A Delsarte–Yudin test of the axes through the tensor product of simplices with 4, 4 and 5 vertices as a ground state of 1/(r² + 1)² on ℝP³⁵

N = 80 undirected axes in ℝ³⁶ act as classical particles. Two at an angle θ have the distance r = sin θ. The energy E sums 1/(r² + 1)² over all 3160 pairs, and E₀ is its minimum. The candidate is the axes through the tensor products of unit vectors to the vertices of regular simplices of 4, 4 and 5 points.

Bounds are rounded outwards (lower ones down, upper ones up). Unlike other decimals, differences from a bound (also as percentages) use its printed value.

Inner products multiply. Changing a factor contributes −1/3, −1/3 and −1/4 respectively, in 3, 3 and 4 ways. For axes these inner products are squared.

With t = cos²θ, a pair has f(t) = 1/(2 − t)². The zonal polynomials of ℝP³⁵ are P₁ = (36t − 1)/35, P₂ = (1520t² − 228t + 3)/1295, P₃ = (4928t³ − 1680t² + 120t − 1)/3367, … Decimals are calculated from unrounded values, and then rounded.
t | partners n | f | P₁ | P₂ | P₃
1/1296 | 36 | 0.25019301 | −1/36 | 229/104976 | −0.00026980
1/144 | 24 | 20736/82369 | −3/140 | 1931/1678320 | −883/12083904
1/81 | 9 | 6561/25921 | −1/63 | 547/1699299 | 3371/48361131
1/16 | 4 | 256/961 | 1/28 | −17/4144 | 73/215488
1/9 | 6 | 81/289 | 3/35 | −289/104895 | −1201/2454543
So E/N = ½ Σ n f = 10.037044. The candidate's structure factors S_k = 1 + Σ n P_k are S₁ = 0, S₂ = 203180/188811, S₃ = 0.98758, so it's a 1-design. Any configuration's S_k are sums of squares, and for h = Σ c_k P_k,
2E/N = 80c₀ − h(1) + Σ n (f − h) + Σ_(k≥1) c_k S_k.
A bound needs h ≤ f and c₁, c₂, … ≥ 0.

With S₁ = 0 the 79 partners have the mean t = 11/711, so Jensen's inequality suggests a tangent nearby. At t = 1/50, f = 2500/9801 and f′ = 250000/970299, so the tangent is h = 0.25707998 + 0.25049552 P₁. The slack f − h = (2500/970299)(t − 1/50)²(299 − 100t)/(2 − t)² is nonnegative on [0, 1). Hence E₀/N ≥ (80c₀ − h(1))/2 ≈ (80 × 0.25707998 − 492500/970299)/2, and
10.02941 ≤ E₀/N ≤ 10.03705.

These bounds differ by 0.00764, which is 5.9% of the 0.130 saved over random positions. Of the slack, 16.8% comes from t = 1/1296, 5.2% from t = 1/144, 0.7% from t = 1/81, 9.5% from t = 1/16 and 67.8% from t = 1/9. The candidate is not a ground state: numerical descent reaches a verified E/N ≤ 10.02978, which is below the candidate's E/N by 0.00726, or 95% of the gap. So 10.02941 ≤ E₀/N ≤ 10.02978.